SU(4) electrons at fillings 1/3, 2/3 and 5/3 of a Landau level that is 90% n = 1 and 10% n = 0, above a metal gate

Electrons with four degenerate flavours on the infinite plane are confined to a Landau level that is 90% n = 1 and 10% n = 0, with ν particles per flux quantum. Lengths are in magnetic lengths ℓ, and energies in e²/ℓ. A metal plane at distance 0.8 gives each charge an opposite image. The pair potential is v(r) = 1/r − 1/√(r² + 2.56), with transform v̂(k) = 2π(1 − exp(−1.6k))/k. The level's form factor is F = 1 − (9/20)x, with x = k². We bound ε, the least interaction energy per particle less the uniform mean field, over all flavour states, in this projected model.

Bounds are rounded outwards: lower ones and their terms down, and upper ones (the trial states' energies) up. Gaps and percentages come from the printed numbers.

The guiding centres Rⱼ have a structure factor s = ⟨|Σⱼ exp(ik·Rⱼ)|²⟩/N ≥ 0, averaged over angles and without the mean density's peak. Write x = k² and [f] = ∫s f exp(−x/2) dx. A particle has on average aₘ = 2ν − 2(−1)ᵐ + [Lₘ] ≥ 0 partners of relative angular momentum m, with Laguerre's Lₘ(x). Swapping a pair's flavours gives −(−1)ᵐ, so the SU(4) generators' structure factor, also nonnegative, has moments [Lₘ]′ = 15/2 − (5/4)aₘ for even m and −15/2 + (3/4)aₘ for odd m. With U = (1 − (9/20)x)² v̂/(4π), ε = ε₀ + [U]/2, where ε₀ = −½∫U exp(−x/2) dx = −0.246296, rounded down. Since s ≥ 0, any W ≤ U has [W] ≤ [U], and any Y ≥ 0 has [Y] ≥ 0. A certificate is a W whose moment the constraints bound from below. Interval arithmetic proves each inequality for all x > 0.

ν = 1/3.
W = 0.096L₀ + 0.018L₁ + 0.077L₂ + 0.009L₃ = 0.2 − 0.199x + 0.104x²/2 − 0.009x³/6 ≤ U

x | 0.5 | 1 | 2.5 | 4 | 7 | 9.5 | 15
U | 0.2877 | 0.1207 | 0.0045 | 0.1535 | 0.8609 | 1.727 | 4.260
W | 0.1133 | 0.0515 | 0.0041 | 0.1400 | 0.8405 | 1.716 | 3.853

So [W] = 0.292 − 0.4ν + 0.096a₀ + 0.018a₁ + 0.077a₂ + 0.009a₃, and ε ≥ −0.24630 + 0.07933 = −0.16697.

ν = 2/3.
W = 0.059L₀ + 0.065L₂ + 0.005L₃ = 0.129 − 0.145x + 0.08x²/2 − 0.005x³/6 ≤ U

x | 0.5 | 1 | 2 | 2.7 | 4 | 7 | 10 | 14.8
U | 0.2877 | 0.1207 | 0.0032 | 0.0131 | 0.1535 | 0.8609 | 1.925 | 4.155
W | 0.0664 | 0.0232 | −0.0077 | 0.0127 | 0.1357 | 0.7882 | 1.846 | 4.043

So [W] = 0.238 − 0.258ν + 0.059a₀ + 0.065a₂ + 0.005a₃, and ε ≥ −0.24630 + 0.03300 = −0.21330.

ν = 5/3. No short certificate was found that gains much.

Upper bounds come from Hartree–Fock states with full flavours and one partly filled. Uniform occupation f of a flavour gives its particles fε₀. Three crystals that converged poorly are left out.

State | ν = 1/3 | ν = 2/3 | ν = 5/3
uniform occupation | −0.0820 | −0.1641 | −0.2134
stripes | −0.1302 (period 4.6) | −0.1882 (period 4.6) | −0.2230 (period 4.6)
triangular Wigner crystal | −0.1389 | −0.1926 (of holes) | −0.2248 (of holes)
triangular crystal of 2-particle bubbles | −0.1261 | −0.1862 (of holes) | −0.2222 (of holes)

Optimized lower bounds follow, first from the pair constraints up to a given m, and last with one group of them left out.

Constraints | ν = 1/3 | ν = 2/3 | ν = 5/3 | Time
s ≥ 0 alone | −0.2463 | −0.2463 | −0.2463 | –
m ≤ 1 | −0.2463 | −0.2463 | −0.2463 | 0.03 s
m ≤ 3 | −0.1662 | −0.2124 | −0.2463 | 0.04 s
m ≤ 5 | −0.1662 | −0.2124 | −0.2463 | 0.07 s
m ≤ 7 | −0.1662 | −0.2123 | −0.2463 | 0.09 s
m ≤ 11 | −0.1657 | −0.2122 | −0.2463 | 0.1 s
m ≤ 15 | −0.1656 | −0.2122 | −0.2463 | 0.2 s
m ≤ 19 | −0.1656 | −0.2122 | −0.2463 | 0.2 s
m ≤ 18 without aₘ ≥ 0 | −0.2463 | −0.2463 | −0.2463 | –
m ≤ 19 without the flavour channel | −0.1656 | −0.2122 | −0.2463 | –

With gaps relative to the best trial energy:
At ν = 1/3, −0.1656 ≤ ε ≤ −0.1389 (19%); at maximal polarization, the pair constraints of the one partly filled flavour give ε ≥ −0.1639.
At ν = 2/3, −0.2122 ≤ ε ≤ −0.1926 (10%); at maximal polarization, the pair constraints of the one partly filled flavour give ε ≥ −0.2051.
At ν = 5/3, −0.2463 ≤ ε ≤ −0.2248 (9.6%); at maximal polarization, the pair constraints of the one partly filled flavour give ε ≥ −0.2299.

The first amplitudes at the relaxations' optima are uncertified, and 0 means under 0.0005. They're left out for ν = 5/3.

m | 0 | 1 | 2 | 3 | 4 | 5 | 6 | 7
pseudopotential Vₘ | 0.257 | 0.124 | 0.151 | 0.0582 | 0.0329 | 0.0215 | 0.0153 | 0.0116
ν = 1/3: aₘ with pair constraints | 0 | 0 | 0 | 0 | 0.49 | 5.37 | 0.11 | 0
in the best trial state | 0 | 0.28 | 0 | 1.40 | 0 | 2.08 | 0 | 1.52
ν = 2/3: aₘ with pair constraints | 0 | 2.12 | 0 | 0 | 5.53 | 0 | 0 | 2.70
in the best trial state | 0 | 2.14 | 0 | 2.70 | 0 | 3.04 | 0 | 2.76